Exactly solvable pieces for the SU(3) Heisenberg model on the J₁–J₂–J₃ triangular lattice, J = (1, 1, 2/3)

SU(3) spins, each with three colours, sit on the infinite J₁–J₂–J₃ triangular lattice. Its 2D cell has one site (A), and A(1,0) is A shifted by (1,0) cells. Each cell's nine bonds form three symmetry classes:
class 1, J₁ = 1: A–A(1,0), A–A(0,1), A–A(1,−1) (first neighbours, making a connected net)
class 2, J₂ = 1: A–A(1,1), A–A(2,−1), A–A(1,−2) (second neighbours, making separate nets)
class 3, J₃ = 2/3: A–A(2,0), A–A(0,2), A–A(2,−2) (third neighbours, making separate nets)
H = Σ J Pᵢⱼ counts each bond once, and Pᵢⱼ swaps two sites' colours. Bound the ground-state energy per site, e.

Decimal bounds are rounded outwards (lower ones down, upper ones up). Gaps and percentages come from the printed numbers.

Let pₖ be the mean of ⟨P⟩ over class k. The classes have 3, 3 and 3 bonds per site, so e = 3p₁ + 3p₂ + 2p₃. An operator inequality on a small piece, averaged over its symmetry copies, constrains p₁, p₂ and p₃ in any state. Minimizing e under such constraints gives a lower bound. A piece's sites are numbered as listed. The sum C of all swaps within a set equals Σ (column − row) over the boxes of its Young diagram, which has at most three rows, and subsets' diagrams combine by the Littlewood–Richardson rule. Diagrams are given by row lengths, in the order of the C terms.

Single bonds allow −1 ≤ p₁, p₂, p₃ ≤ 1, so e ≥ −8, with the optimum p = (−1, −1, −1).

Stars.
(a) On the twelve-arm star {A, A(1,0), A(−1,0), A(0,1), A(0,−1), A(1,1), A(1,−1), A(−1,1), A(−1,−1), A(2,−1), A(−2,1), A(1,−2), A(−1,2)}, P₁₂+P₁₃+P₁₄+P₁₅+P₁₆+P₁₇+P₁₈+P₁₉+P₁,₁₀+P₁,₁₁+P₁,₁₂+P₁,₁₃ = C(1…13) − C(2…13) has minimum −2, at [6,6,1] [6,6] (C = 22, 24), [7,5,1] [7,5] (C = 24, 26), [8,4,1] [8,4] (C = 28, 30) and others, and next −1. Its six class-1 and six class-2 bonds give 6p₁ + 6p₂ ≥ −2, which the last optimum's −12 violates.
(b) On the 18-arm star {A, A(1,0), A(−1,0), A(0,1), A(0,−1), A(2,0), A(−2,0), A(1,1), A(1,−1), A(−1,1), A(−1,−1), A(0,2), A(0,−2), A(2,−1), A(−2,1), A(1,−2), A(−1,2), A(2,−2), A(−2,2)}, the sum of the 18 swaps = C(1…19) − C(2…19) has minimum −2, at [9,9,1] [9,9] (C = 61, 63), [10,8,1] [10,8] (C = 63, 65), [11,7,1] [11,7] (C = 67, 69) and others, and next −1. Its six class-1, six class-2 and six class-3 bonds give 6p₁ + 6p₂ + 6p₃ ≥ −2, which the last optimum's −18 violates.
By (a) and (b), e = (1/6)(6p₁ + 6p₂) + (1/3)(6p₁ + 6p₂ + 6p₃) ≥ −1/3 − 2/3 = −1, now at p = (0, −1/3, 0).

Simplices.
(c) On the 7-site simplex {A, A(1,0), A(−1,0), A(0,1), A(0,−1), A(1,−1), A(−1,1)}, the sum of the 21 swaps = C(1…7) has minimum −1, at [3,2,2], and next 1, at [3,3,1]. Its twelve class-1, six class-2 and three class-3 bonds give 12p₁ + 6p₂ + 3p₃ ≥ −1, which the last optimum's −2 violates.
The new optimum also rests on pieces of an earlier kind.
(d) On the six-arm star {A, A(1,1), A(−1,−1), A(2,−1), A(−2,1), A(1,−2), A(−1,2)}, P₁₂+P₁₃+P₁₄+P₁₅+P₁₆+P₁₇ = C(1…7) − C(2…7) has minimum −2, at [3,3,1] [3,3] (C = 1, 3), [4,2,1] [4,2] (C = 3, 5) and [5,1,1] [5,1] (C = 7, 9), and next −1. Its six bonds of class 2 give 6p₂ ≥ −2, which the last optimum's −2 just meets.
(e) The twelve-arm star {A, A(2,0), A(−2,0), A(1,1), A(−1,−1), A(0,2), A(0,−2), A(2,−1), A(−2,1), A(1,−2), A(−1,2), A(2,−2), A(−2,2)} has the levels of (a). Its six class-2 and six class-3 bonds give 6p₂ + 6p₃ ≥ −2, which the last optimum's −2 just meets.
By (d), (e) and (c), e = (1/24)(6p₂) + (5/24)(6p₂ + 6p₃) + (1/4)(12p₁ + 6p₂ + 3p₃) ≥ −1/12 − 5/12 − 1/4 = −3/4, now at p = (1/12, −1/3, 0).

Complete multipartite pieces gain nothing, as p = (1/12, −1/3, 0) still satisfies all 115 inequalities kept for these pieces, which aren't listed here.

Pieces with weighted inner bonds gain nothing, as p = (1/12, −1/3, 0) still satisfies all 3881 inequalities kept for these pieces, which aren't listed here.

Trial states give upper bounds.
A group of n sites, antisymmetrized in n colours, has P = −1 inside. Between groups of n and m sites with s colours in common, ⟨P⟩ = s/(nm).
Colour {A} with 1 and {A(0,1), A(1,−1)} with 2,3, and repeat by (1,0) and (1,−3). Then p₁ = (4 × 0 + 4 × 1/2 + 1)/9 = 1/3, p₂ = (−1 + 6 × 0 + 2 × 1/2)/9 = 0 and p₃ = (4 × 0 + 4 × 1/2 + 1)/9 = 1/3, so e ≤ 5/3 < 1.6667.
Colour {A, A(−1,0), A(0,−1)} with 1,2,3, and repeat by (1,1) and (1,−2). Then p₁ = (3 × (−1) + 6 × 1/3)/9 = −1/9, p₂ = 1/3 and p₃ = 1/3, so e ≤ 4/3 < 1.3334.
Random colours have e = 8/3, and the second state gains 4/3 on that.

Each row keeps the pieces above it, except in the last column. Gaps run from the exact fractions above to the 4/3 of the second state, relative to that gain.
pieces added | inequalities kept for these pieces (the strongest for each left side) | e ≥ | gap | e ≥ from these and single bonds
single bonds | 6 | −8.0000 | 700% | −8.0000
stars | 7 | −1.0000 | 175% | −1.0000
simplices | 19 | −0.7500 | 156% | −2.0000
complete multipartite pieces | 115 | −0.7500 | 156% | −1.2858
pieces with weighted inner bonds | 3881 | −0.7500 | 156% | −1.1773
The last column also rests on:
  4p₁ + 4p₂ + 2p₃ ≥ −2, from equal weights on the 5-site simplex {A, A(0,1), A(2,0), A(1,1), A(1,−1)}
  13p₁ + 7p₂ + 6p₃ ≥ −2, from equal weights on the complete multipartite graph of 1 + 1 + 1 + 1 + 2 + 2 sites {A, A(1,0), A(0,1), A(1,−1), A(0,−1), A(1,1), A(−1,1), A(2,−1)}
  4p₁ + 8p₂ + 4p₃ ≥ −4, from equal weights on the complete bipartite graph of 2 + 8 sites {A, A(1,0), A(0,−1), A(1,1), A(−1,1), A(0,2), A(2,−1), A(1,−2), A(−1,2), A(2,−2)}
  6p₁ + 8p₂ + 6p₃ ≥ −4, from equal weights on the complete bipartite graph of 2 + 10 sites {A, A(1,0), A(−1,0), A(0,−1), A(2,0), A(1,1), A(−1,1), A(0,2), A(2,−1), A(1,−2), A(−1,2), A(2,−2)}
  8p₁ + 12p₂ + 10p₃ ≥ −6, from weights 4 (1–2), 2 (1–3, 1–4, 1–5, 1–6, 1–7, 1–8, 2–3, 2–4, 2–5, 2–6, 2–7, 2–8) and 1 (5–6, 7–8) on the 8-site piece {A, A(1,1), A(2,−1), A(−1,2), A(2,0), A(0,2), A(1,−1), A(−1,1)}
  12p₁ + 12p₂ + 22p₃ ≥ −8, from weights 6 (1–2), 3 (1–3, 1–4, 1–5, 1–6, 1–7, 1–8, 2–3, 2–4, 2–5, 2–6, 2–7, 2–8) and 1 (3–4, 3–5, 6–7, 6–8) on the 8-site piece {A, A(1,0), A(−1,0), A(1,−2), A(−1,2), A(2,0), A(0,2), A(2,−2)}
  73p₁ + 50p₂ + 21p₃ ≥ −12, from weights 11 (1–2, 1–3, 2–3), 6 (1–4, 1–5, 1–6, 1–7, 1–8, 2–4, 2–5, 2–6, 2–7, 2–8, 3–4, 3–5, 3–6, 3–7, 3–8) and 3 (4–5, 4–6, 4–7, 4–8, 6–7, 6–8, 7–8) on the 8-site piece {A, A(1,0), A(0,−1), A(1,−1), A(−1,1), A(2,−1), A(1,−2), A(2,−2)}
  for simplices, e = (1/2)p₃ + (3/4)(4p₁ + 4p₂ + 2p₃) ≥ −1/2 − 3/2 = −2
  for complete multipartite pieces, e = (1/7)(13p₁ + 7p₂ + 6p₃) + (5/28)(4p₁ + 8p₂ + 4p₃) + (1/14)(6p₁ + 8p₂ + 6p₃) ≥ −2/7 − 5/7 − 2/7 = −9/7
  for pieces with weighted inner bonds, e = (483/3352)(8p₁ + 12p₂ + 10p₃) + (5/3352)(12p₁ + 12p₂ + 22p₃) + (21/838)(73p₁ + 50p₂ + 21p₃) ≥ −1449/1676 − 5/419 − 126/419 = −1973/1676
Of the inequalities kept in all rows together, 4010 aren't printed above, as no bound in the table needs them.

So −0.7500 ≤ e ≤ 1.3334. The second state leaves slack 4 in (d), 6 in (e) and 8/3 in (c). Multiplied by 1/24, 5/24 and 1/4, that is 8%, 60% and 32% of the gap of 25/12. With e ≤ 4/3, single bonds and the lettered inequalities force −0.600 ≤ p₁ ≤ 0.778; p₂ ≥ −0.334.

With unweighted pieces alone, the bound depends on the number of colours as follows:
colours | inequalities that decide | e ≥
2 | 3p₃ ≥ 0 (triangle); 4p₁ + 4p₂ + 2p₃ ≥ 2 (5-site simplex) | 3/2
3 | 6p₂ ≥ −2 (six-arm star); 6p₂ + 6p₃ ≥ −2 (twelve-arm star); 12p₁ + 6p₂ + 3p₃ ≥ −1 (7-site simplex) | −3/4
4 | 6p₁ + 6p₂ ≥ −3 (twelve-arm star); 6p₁ + 6p₂ + 6p₃ ≥ −3 (18-arm star) | −3/2
5 | 6p₁ + 6p₂ ≥ −4 (twelve-arm star); 6p₁ + 6p₂ + 6p₃ ≥ −4 (18-arm star) | −2
6 | 6p₁ + 6p₂ ≥ −5 (twelve-arm star); 6p₁ + 6p₂ + 6p₃ ≥ −5 (18-arm star) | −5/2
8 | 6p₁ + 6p₂ ≥ −7 (twelve-arm star); 6p₁ + 6p₂ + 6p₃ ≥ −7 (18-arm star) | −7/2